Five protons and seven neutrons in the 0h11/2 shell with a schematic force: bounds on the lowest I = 21, T = 1 level

Five protons and seven neutrons occupy one j = 11/2 orbit, a finite basis of 24 states. In MeV,
H = n₀ + 2 n₁ − 2 n₂ − 3 n₃ + n₄ + 2 n₅ + n₆ − n₇ − n₈ + n₉ − 2 n₁₀ − n₁₁,
where n_J counts the pairs of angular momentum J = 0, …, 11 (isospin 1 for even J, 0 for odd). Bound E, the lowest of the 279 levels with total spin I = 21 and isospin T = 1.

Bounds are rounded outwards (lower ones down, upper ones up), and the certificate's collected terms down. Gaps and percentages come from the printed numbers.

⟨H⟩ depends only on the mean n_J ≥ 0, so minimizing it under any conditions that every state obeys bounds E from below. There are 12·11/2 = 66 pairs, so E ≥ 66·(−3) = −198. Written as a sum over pairs, T² fixes Y = n₀ + n₂ + n₄ + n₆ + n₈ + n₁₀ at T(T + 1)/2 + 3·12·10/8 = 46. Likewise I² fixes X = 2 n₁ + 6 n₂ + 12 n₃ + 20 n₄ + 30 n₅ + 42 n₆ + 56 n₇ + 72 n₈ + 90 n₉ + 110 n₁₀ + 132 n₁₁ at I(I + 1) + 12·10·j(j + 1) = 462 + 4290 = 4752. These sum rules give −152.00, at n₂ = 137/26, n₃ = 20 and n₁₀ ≈ 40.73.

The square of the rank-k multipole operator (k = 2, …, 11) can't be negative. Recoupled into pairs, it is G_k = 12 + 2 Σ R_k(J) n_J ≥ 0, with R_k(J) = −12(−1)^J{11/2 11/2 J; 11/2 11/2 k} (a 6j symbol). The isovector one (k ≥ 1) is G′_k = 36 + 2 (Σ_(J even) − 3 Σ_(J odd)) R_k(J) n_J ≥ 0. The SO(5) quasi-spin Casimir gives n₀ = [(12 − v)(18 − v)/4 + t(t + 1) − 2]/12 at seniority v and reduced isospin t. State counting allows (v, t) = (6, 2), (6, 1), (6, 0), (8, 2) and (8, 1), with n₀ = 11/6, 3/2, 4/3, 7/6 and 5/6, and two more, down to 1/6, so 1/6 ≤ n₀ ≤ 11/6.

Of these 23 inequalities the minimum violates eight. Each step imposes the violated one that raises the bound most. Only the closest runners-up are named, and bounds come from the unrounded minima.
1. G₃ = 12 − (6006 n₀ + 4998 n₁ + 3198 n₂ + 1006 n₃ − 1058 n₄ − 2450 n₅ − 2730 n₆ − 1722 n₇ + 294 n₈ + 2358 n₉ + 2574 n₁₀ − 2178 n₁₁)/3003 is −35.2 there. Imposing G₃ ≥ 0 gives E ≥ −103.01, at n₃ ≈ 13.30, n₈ ≈ 35.59, n₁₀ ≈ 10.41 and n₁₁ ≈ 6.70. In its place, G₆ (which was −22) would give −122.35, G₄ (which was −31) would give −126.45 and G′₅ (which was −40) would give −134.20.
2. G₆ = 12 + (4862 n₀ + 2006 n₁ − 1258 n₂ − 2210 n₃ − 425 n₄ + 1651 n₅ + 1203 n₆ − 1209 n₇ − 1335 n₈ + 1885 n₉ − 803 n₁₀ + 121 n₁₁)/2431 is −22.7 there. Imposing G₆ ≥ 0 gives E ≥ −88.09, at n₀ ≈ 0.975, n₃ ≈ 14.30, n₆ ≈ 16.53, n₁₀ ≈ 28.49 and n₁₁ ≈ 5.70. In its place, G′₂ (which was −68) would give −97.85, G′₇ (which was −16) would give −98.67 and G₇ (which was −9.6) would give −100.29.
3. G′₂ = 36 + (10010 n₀ − 27510 n₁ + 7562 n₂ − 15990 n₃ + 2690 n₄ + 210 n₅ − 2590 n₆ + 13314 n₇ − 5110 n₈ + 12090 n₉ − 550 n₁₀ − 18150 n₁₁)/5005 is −40.1 there. Imposing G′₂ ≥ 0 gives E ≥ −83.81, at n₂ ≈ 16.789, n₃ ≈ 2.099, n₆ ≈ 10.796, n₇ ≈ 2.842, n₁₀ ≈ 18.415 and n₁₁ ≈ 15.059. In its place, G₅ (which was −7.6) would give −84.71.
4. G₅ = 12 − (14586 n₀ + 8466 n₁ − 102 n₂ − 5950 n₃ − 5695 n₄ − 307 n₅ + 4953 n₆ + 4269 n₇ − 2445 n₈ − 5625 n₉ + 4851 n₁₀ − 1089 n₁₁)/7293 is −5.05 there. Imposing G₅ ≥ 0 gives E ≥ −80.68, at n₂ = 410/21, n₆ ≈ 8.82, n₇ ≈ 2.04, n₈ ≈ 3.57, n₉ ≈ 0.654, n₁₀ ≈ 14.09 and n₁₁ ≈ 17.31. In its place, G′₃ (which was −23) would give −83.57.
5. G′₁ = 36 − (286 n₀ − 834 n₁ + 262 n₂ − 714 n₃ + 206 n₄ − 498 n₅ + 118 n₆ − 186 n₇ − 2 n₈ + 222 n₉ − 154 n₁₀ + 726 n₁₁)/143 is −78 there. Imposing G′₁ ≥ 0 gives E ≥ −75.99, at n₂ ≈ 10.29, n₃ ≈ 4.73, n₆ ≈ 11.39, n₇ ≈ 2.61, n₈ ≈ 5.86, n₉ ≈ 2.71, n₁₀ ≈ 18.45 and n₁₁ ≈ 9.94. In its place, G′₃ (which was −29) would give −76.57.
6. G₈ = 12 + (92378 n₀ − 646 n₁ − 47158 n₂ + 4522 n₃ + 36499 n₄ − 15485 n₅ − 25365 n₆ + 36411 n₇ − 22287 n₈ + 7681 n₉ − 1463 n₁₀ + 121 n₁₁)/46189 is −5.18 there. Imposing G₈ ≥ 0 gives E ≥ −75.37, at n₂ ≈ 9.65, n₃ ≈ 5.06, n₄ ≈ 3.06, n₆ ≈ 10.51, n₇ ≈ 2.47, n₈ ≈ 1.95, n₉ ≈ 2.04, n₁₀ ≈ 20.83 and n₁₁ ≈ 10.44. In its place, n₀ ≥ 1/6 would give −75.76.
7. G₄ = 12 + (6006 n₀ + 4326 n₁ + 1614 n₂ − 1058 n₃ − 2593 n₄ − 2345 n₅ − 525 n₆ + 1659 n₇ + 2373 n₈ + 333 n₉ − 2871 n₁₀ + 1089 n₁₁)/3003 is −2.1 there. Imposing G₄ ≥ 0 gives E ≥ −75.18, at n₀ ≈ 0.181, n₂ ≈ 9.49, n₃ ≈ 4.95, n₄ ≈ 2.72, n₆ ≈ 10.32, n₇ ≈ 2.65, n₈ ≈ 3.00, n₉ ≈ 2.02, n₁₀ ≈ 20.28 and n₁₁ ≈ 10.38. In its place, n₀ ≥ 1/6 would give −75.20.
Now all 23 hold. For a certificate, subtract the conditions with rounded multipliers, collect terms, and give all 66 pairs the lowest coefficient:
H ≥ H − 1.0272 G₃ − 1.9198 G₆ − 0.24294 G′₂ − 0.9454 G₅ − 0.046372 G′₁ − 0.26466 G₈ − 0.090508 G₄ − 1.1565 (Y − 46) − 0.0019374 (X − 4752)
≥ 1.0194 − 1.1544 n₀ + 4.1572 n₁ − 1.1546 n₂ − 1.1546 n₃ − 1.1546 n₄ − 0.2521 n₅ − 1.1546 n₆ − 1.1546 n₇ − 1.1546 n₈ − 1.1545 n₉ − 1.1546 n₁₀ − 1.1546 n₁₁
≥ 1.0194 − 66·1.1546 ≥ −75.19. The unrounded certificate, which isn't printed, proves the stronger −75.18.
Leaving out one group at a time, the linear program falls to −94.92 without the odd-rank G_k, to −92.64 without the even-rank G_k and to −82.07 without the G′_k, and can spare seniority.

Trial states in this sector bound E from above. One of greatest G₂, with n_J ≈ 0.91, 0.91, 4.42, 1.82, 6.57, 2.32, 7.44, 2.42, 9.53, 4.06, 17.12, 8.46, gives E ≤ −43.51. The best I = 21, T = 1 vector in 1,547 determinants (0.6 s), with n_J ≈ 0.55, 0.47, 3.49, 2.94, 4.68, 2.09, 8.26, 3.72, 11.65, 4.51, 17.38, 6.27, gives E ≤ −49.07. The best vector's excess of 26.12 MeV over −75.19 comes from the certificate's terms (multiplier times value in the unrounded state), led by 1.9198·3.51 for G₆ (26%), 0.9454·5.52 for G₅ (20%), 1.0272·3.39 for G₃ (13%), 0.24294·13.0 for G′₂ (12%) and 5.3118·0.472 for n₁ (10%).

For O of the form a†a†a† (T1) or a†a†a (T2), the three-body terms of O†O + OO† ≥ 0 cancel, which leaves 61 matrix conditions on the n_J, of size ≤ 12. Step 7 violates 37, above all T2 at rank 5/2 and isospin 1/2. That one implies −35 n₀ + 4 n₁ − 8 n₂ + 14 n₃ + 34 n₄ + 2 n₅ − 3 n₆ + 15 n₇ + 41 n₈ + 18 n₉ − 41 n₁₀ + 18 n₁₁ ≥ 0, where step 7 has −397, and this cut alone gives −73.23. With all 61, a minimum (uncertified) has n_J ≈ 0.76, 0.25, 5.25, 3.23, 4.22, 1.60, 7.80, 3.38, 10.78, 3.78, 17.19, 7.76.
conditions | E ≥ | gap | time
sum rules | −152.00 | 739% | <1 ms
linear program | −75.18 | 187% | 3 ms
+ T1 | −64.54 | 111% | 50 ms
+ T2 | −56.20 | 51% | 0.1 s
Gaps to the upper bound are shares of the 13.93 MeV of binding below −35.14, the mean energy of all T = 1 states. So −56.20 ≤ E ≤ −49.07 MeV, with the lower bound from the T2 row, whose own certificate isn't printed.

Nearby spins have these numbers of levels, two lower bounds and upper bound.
I | levels | linear program | + T1, T2 | E ≤
17 | 592 | −75.49 | −56.55 | −49.06
18 | 494 | −75.42 | −56.49 | −48.93
19 | 422 | −75.34 | −56.40 | −49.25
20 | 338 | −75.27 | −56.30 | −48.75
21 | 279 | −75.18 | −56.20 | −49.07
22 | 214 | −75.07 | −56.09 | −49.57
23 | 171 | −74.93 | −55.97 | −49.94
24 | 124 | −74.79 | −55.84 | −49.44
A further trial vector, of unrestricted spin, puts the lowest T = 1 level at or below −52.01. Run on all 36 possible spins, listed or not, the linear program excludes none. Adding T1 and T2 excludes no more.